Casimir bounds for a Heisenberg magnet on a graph of six sites and eight bonds

Site i has spin sᵢ and spin vector Sᵢ (ħ = 1). Enclose the lowest eigenvalue E₀ of
  (a) H = S₁·S₂ + S₁·S₃ + 2S₂·S₄ + 2S₂·S₅ + 2S₃·S₄ + 2S₃·S₅ + S₄·S₆ + S₅·S₆, with spin 5/2 on sites 1 and 6; 1/2 on sites 2, 3, 4 and 5
  (b) H = S₁·S₂ + S₁·S₃ + S₂·S₄ + S₂·S₅ + S₃·S₄ + S₃·S₅ + S₄·S₆ + S₅·S₆, with spin 1 on sites 1 and 6; 3/2 on sites 2, 3, 4 and 5
  (c) H = S₁·S₂ + S₁·S₃ + S₂·S₄ + S₂·S₅ + S₃·S₄ + S₃·S₅ + S₄·S₆ + S₅·S₆, with all spins 3/2
  (d) H = S₁·S₂ + S₁·S₃ + 2S₂·S₄ + 2S₂·S₅ + 2S₃·S₄ + S₃·S₅ + S₄·S₆ + S₅·S₆, with all spins 1

Bounds are rounded outwards (lower ones down, upper ones up). Percentages come from the rounded numbers as printed.

(a) Giving each term its own lowest eigenvalue, E₀ ≥ −13. Larger blocks can do better, and the addition of angular momenta solves some of them.

If the spins of two groups of sites add up to p ≥ q, the scalar product of their spin vectors is at least −q(p + 1). Allowing stars (a site with some of its neighbours), write H as the sum of the left sides in
  S₂·(S₁ + S₄ + S₅) ≥ −(1/2)·(9/2) = −9/4
  S₃·(S₁ + S₄ + S₅) ≥ −9/4
  S₄·(S₂ + S₃ + S₆) ≥ −9/4
  S₅·(S₂ + S₃ + S₆) ≥ −9/4
The shared terms add up: 1 + 1 = 2 for S₂·S₄, S₂·S₅, S₃·S₄, S₃·S₅. So E₀ ≥ −9.

For an upper bound, take the state with
  S₂ + S₃ + S₆ (spin 7/2) and S₁ + S₄ + S₅ (spin 7/2) coupled to spin 0, with scalar product −63/4
In a group of sites at its largest spin p, Sᵢ acts as sᵢ/p times the group's spin, and an inner bond gives sᵢsⱼ. This gives ⟨H⟩ = −45/28 − 45/28 + 2·(−9/28) + 2·(−9/28) + 2·(−9/28) + 2·(−9/28) − 45/28 − 45/28 = −9. The bounds meet, so E₀ = −9.

(b) Term by term, E₀ ≥ −25.

Allowing stars, write H as the sum of the left sides in
  S₁·(S₂ + S₃) ≥ −1·4 = −4
  S₄·(S₂ + S₃ + S₆) ≥ −(3/2)·5 = −15/2
  S₅·(S₂ + S₃ + S₆) ≥ −15/2
So E₀ ≥ −19. Allowing bipartite blocks (two groups with every bond between them) gains nothing.

For an upper bound, take the state with
  S₂ + S₃ + S₆ (spin 4) and S₁ + S₄ + S₅ (spin 4) coupled to spin 0, with scalar product −20
This gives ⟨H⟩ = −15/8 − 15/8 − 45/16 − 45/16 − 45/16 − 45/16 − 15/8 − 15/8 = −75/4 = −18.75.

Hence −19 ≤ E₀ ≤ −18.75, a gap of 1.3% of the trial energy's depth below the spectrum's mean (at 0). Numerically (uncertified) E₀ ≈ −18.8557, so the lower bound has 58% of the slack.

(c) Term by term, E₀ ≥ −30.

Allowing stars, write H as the sum of the left sides in
  S₁·(S₂ + S₃) ≥ −(3/2)·4 = −6
  S₄·(S₂ + S₃ + S₆) ≥ −(3/2)·(11/2) = −33/4
  S₅·(S₂ + S₃ + S₆) ≥ −33/4
So E₀ ≥ −45/2 = −22.5. Allowing bipartite blocks gains nothing.

For an upper bound, take the state with
  S₂ + S₃ + S₆ (spin 9/2) and S₁ + S₄ + S₅ (spin 9/2) coupled to spin 0, with scalar product −99/4
This gives ⟨H⟩ = −11/4 − 11/4 − 11/4 − 11/4 − 11/4 − 11/4 − 11/4 − 11/4 = −22.

Hence −22.5 ≤ E₀ ≤ −22, a gap of 2.3% of the trial energy's depth below the spectrum's mean (at 0). Numerically E₀ ≈ −22.1771, so the lower bound has 65% of the slack.

(d) Term by term, E₀ ≥ −22.

Allowing stars, write H as the sum of the left sides in
  S₂·(S₁ + S₄ + S₅) ≥ −1·4 = −4
  S₃·(S₁ + S₄ + S₅) ≥ −4
  S₄·(S₂ + S₃ + S₆) ≥ −4
  S₅·(S₂ + S₆) ≥ −1·3 = −3
Here 1 + 1 = 2 for S₂·S₄, S₂·S₅, S₃·S₄. So E₀ ≥ −15. Allowing bipartite blocks gains nothing.

For an upper bound, take the state with
  S₂ + S₃ + S₆ (spin 3) and S₁ + S₄ + S₅ (spin 3) coupled to spin 0, with scalar product −12
This gives ⟨H⟩ = −4/3 − 4/3 + 2·(−4/3) + 2·(−4/3) + 2·(−4/3) − 4/3 − 4/3 − 4/3 = −44/3 ≤ −14.6666.

Hence −15 ≤ E₀ ≤ −14.6666, a gap of 2.3% of the trial energy's depth below the spectrum's mean (at 0). Numerically E₀ ≈ −14.7485, so the lower bound has 75% of the slack.